The mixture A₅B₂ in a three-dimensional trap, with Gaussian forces

Five bosons A of mass 1 and two bosons B of mass 3 move in ℝ³, each with p²/2m + ½mx² (ħ = ω = 1). A pair at distance r has V = 0.2 exp(−r²) for AA, V = −0.4 exp(−r²) for AB and V = 0.4 exp(−r²) for BB. E is the ground-state energy.

Bounds, including those on the pairs' levels, are rounded outwards (lower ones down, upper ones up). The gap and percentages come from the printed numbers.

The total mass is 5 + 6 = 11. Post's identity makes H − 3/2 a sum of pair terms ½wp² + ½kr² + V, with k = mm′/11 and w = (m + m′)²/(11mm′). Bazley's projection certifies their levels.
pair | number | k | w | √(wk) | first order | level ≥
AA | 10 | 1/11 | 4/11 | 0.1818 | 0.2727 + 0.0385 | 0.3075
AB | 10 | 3/11 | 16/33 | 0.36364 | 0.5455 − 0.1122 | 0.4222
BB | 1 | 9/11 | 4/11 | 0.54545 | 0.8182 + 0.1859 | 0.9953
So E ≥ 1.5 + 10 × 0.3075 + 10 × 0.4222 + 0.9953 = 9.7923.

The internal kinetic energy of A₅ and B₂ can be reshared, since any normalized mix of pᵢ − P/N, pⱼ − P′/N′ and two species' relative momentum is conjugate to r, with P and P′ their total momenta. A share s from N bosons of total mass M gives like pairs w = 4s/M, and n unlike pairs √w = Σ√(s(N − 1)²/Mn) + √((M + M′)²/11MM′n). A gives 0.3 (was 5/11) to AA and 0.7 (was 6/11) to AB; B gives 0.62 (was 5/11) to AB and 0.38 (was 6/11) to BB (0.16 s to optimize).
pair | w, rounded down | √(wk) | first order | level ≥
AA | 0.3 × 4/5 ≥ 0.24000 | 0.1477 | 0.2216 + 0.0470 | 0.2631
AB | [√(0.7 × 8/25) + √(0.62 × 1/60) + √(11/300)]² ≥ 0.58740 | 0.40025 | 0.6004 − 0.1032 | 0.4877
BB | 0.38 × 2/3 ≥ 0.25333 | 0.45527 | 0.6829 + 0.2060 | 0.8787
Now E ≥ 1.5 + 10 × 0.2631 + 10 × 0.4877 + 0.8787 = 9.8867.

From above take exp(−½Σar²), with a = 0.079 for AA, 0.32 for AB and 0.72 for BB. A pair has ⟨r²⟩ = (3/2)R and ⟨exp(−r²)⟩ = (1 + R)^(−3/2), where R is its resistance in a network of conductances a. Modes within A have stiffness 5 × 0.079 + 2 × 0.32 = 1.035 and within B have stiffness 5 × 0.32 + 2 × 0.72 = 3.04. Energies are rounded up.
pair | R | (3/4)a(1/m + 1/m′) | (3/4)kR | ⟨V⟩ | all such pairs
AA | 2/1.035 ≈ 1.9324 | 0.11850 | 0.13176 | 0.03983 | 2.90090
AB | (4/5)/1.035 + (1/2)/3.04 + 1/3.200 ≈ 1.2499 | 0.32000 | 0.25567 | −0.11852 | 4.57150
BB | 2/3.04 ≈ 0.65789 | 0.36000 | 0.40371 | 0.18739 | 0.95110
With the centre of mass, E ≤ 9.9235.

So 9.8867 ≤ E ≤ 9.9235. The gap 0.0368 is 2.1% of the trial state's Σ|⟨V⟩| = 1.77, and resharing closed 72% of Post's. Gaussians of the unrounded widths overshoot the reshared levels by totals of 0.0164 for AA, 0.0191 for AB and 0.0012 for BB, leaving 0.0001 for the trial state's extra kinetic energy and rounding. Attraction wins, as E is below the free 10.5.

Changing only AB gives:
V for AB | A's share to AB | Post | reshared | upper
0.4 exp(−r²) | 0.52 | 12.041 | 12.042 | 12.084
−0.2 exp(−r²) | 0.66 | 10.436 | 10.480 | 10.504
−0.8 exp(−r²) | 0.77 | 8.339 | 8.594 | 8.677